Ground state of a quantum tree with five Dirichlet ends

The wires are AB, BD, BE, CF, FG, GH, JK, AO, FO, JO of length 1; AC, GI, HJ, CO, HO of length 2. On each, the Hamiltonian is −d²/dx². At an end marked O, ψ = 0. At the vertices A to K, ψ is continuous and its outgoing slopes add up to zero. Bound the lowest level λ₁.

Bounds are rounded outwards (lower ones down, upper ones up), and the tabulated energies are rounded up. Gaps come from the printed bounds.

The total length is 20, and cutting AB, BD, BE, GI or JK would isolate a part from O, so rearrangement onto an interval with one free end gives λ₁ ≥ π²/1600 ≥ 0.00616.

The torsion function w solves −w″ = 1. Its vertex values, named after the vertices, obey Σ(own − neighbour's)/ℓ = Σℓ/2, summed over a vertex's wires, of lengths ℓ:

5A − 2B − C = 4
−2A + 6B − 2D − 2E = 3
−A + 4C − 2F = 5
−2B + 2D = 1
−2B + 2E = 1
−2C + 6F − 2G = 3
−2F + 5G − 2H − I = 4
−2G + 4H − J = 5
−G + I = 2
−H + 5J − 2K = 4
−2J + 2K = 1

So (A, B, C, D, E, F, G, H, I, J, K) = (2766, 4321, 2700, 4632, 4632, 2462, 3753, 3178, 4997, 2096, 2407)/622.

wire | ℓ | w, with x from the first end | maximum | ∫w | ∫w²
AB | 1 | 1383/311 + 3x − x²/2 | 6.947 at B | 5.780 | 33.93
AC | 2 | 1383/311 + 589x/622 − x²/2 | 4.895 at x = 589/622 | 9.454 | 44.74
BD | 1 | 4321/622 + x − x²/2 | 7.447 at D | 7.280 | 53.02
BE | 1 | 4321/622 + x − x²/2 | 7.447 at E | 7.280 | 53.02
CF | 1 | 1350/311 + 73x/622 − x²/2 | 4.348 at x = 73/622 | 4.233 | 17.93
FG | 1 | 1231/311 + 801x/311 − x²/2 | 6.034 at G | 5.079 | 26.16
GH | 1 | 3753/622 − 132x/311 − x²/2 | 6.034 at G | 5.655 | 32.05
GI | 2 | 3753/622 + 2x − x²/2 | 8.034 at I | 14.734 | 109.26
HJ | 2 | 1589/311 + 81x/622 − x²/2 | 5.118 at x = 81/622 | 9.146 | 42.37
JK | 1 | 1048/311 + x − x²/2 | 3.870 at K | 3.703 | 13.74
AO | 1 | 1383/311 − 2455x/622 − x²/2 | 4.447 at A | 2.307 | 6.97
CO | 2 | 1350/311 − 364x/311 − x²/2 | 4.341 at C | 5.008 | 15.72
FO | 1 | 1231/311 − 2151x/622 − x²/2 | 3.958 at F | 2.062 | 5.56
HO | 2 | 1589/311 − 967x/622 − x²/2 | 5.109 at H | 5.776 | 21.08
JO | 1 | 1048/311 − 1785x/622 − x²/2 | 3.370 at J | 1.768 | 4.07

For a positive function, the least value of −w″/w is a lower bound (Barta), so λ₁ ≥ 1/max w ≥ 0.1244. As a trial state, w gives λ₁ ≤ ∫w/∫w² ≈ 89.27/479.6, at most 0.1862.

Grounding one more vertex (ψ = 0 there) gives a lowest level of at most λ₂. The new torsion function peaks at 7.612 for A, 7.752 for B, 6.743 for C, 7.842 for D, 7.842 for E, 74/11 for F, 7 for G, 310/43 for H, 7.255 for I, 7.390 for J and 7.652 for K. With F grounded it has A = 41/11, B = 137/22, C = 24/11, D = 74/11, E = 74/11, G = 53/16, H = 29/8, I = 85/16, J = 23/8, K = 27/8 and peaks at D and at E, so Barta gives λ₂ ≥ 0.148.

With more digits, the energy of w is 89.266/479.63 ≈ 0.18611, and its variance is 20/479.63 − 0.18611² ≈ 0.00706. Temple's inequality needs λ₂ above that energy, so 0.148 is of no use with w. Each further step solves −v″ = w and replaces w by v. The table gives its energy and variance, and Temple's bound both with λ₂ ≥ 0.148 and with λ₂ ≥ 0.213, which an exact count of levels proves.

step | upper | variance | lower, with 0.148 | with 0.213 | smaller gap/upper | time so far
1 | 0.1862 | 0.00706 | no bound | no bound | – | <1 ms
2 | 0.1786 | 0.000335 | no bound | 0.1688 | 5.5% | 2 ms
3 | 0.1774 | 7.4×10⁻⁵ | no bound | 0.1753 | 1.2% | 4 ms
4 | 0.176914 | 3.53×10⁻⁵ | no bound | 0.17593 | 0.56% | 6 ms

With the bound on λ₂ at 1.20 times the last energy, this converges slowly. On a wire of length ℓ, a solution of energy k² is fixed by its end values, which allows an exact count. The number of levels below k² is Σ⌊kℓ/π⌋ plus the number of negative Gaussian pivots of the vertex matrix with diagonal Σ cot kℓ and off-diagonals −1/sin kℓ.

Here every kℓ is below π, so only the pivots count.

k | pivots, A to K | count
0.4195 | 5.38, 5.61, 3.64, 1.15, 0.103, 3.82, 3.80, 2.45, 0.117, 2.71, 0.017 | 0
0.4196 | 5.38, 5.61, 3.63, 1.15, 0.102, 3.81, 3.80, 2.45, 0.115, 2.67, −0.011 | 1

The count alone gives 0.175980 ≤ λ₁ ≤ 0.176065.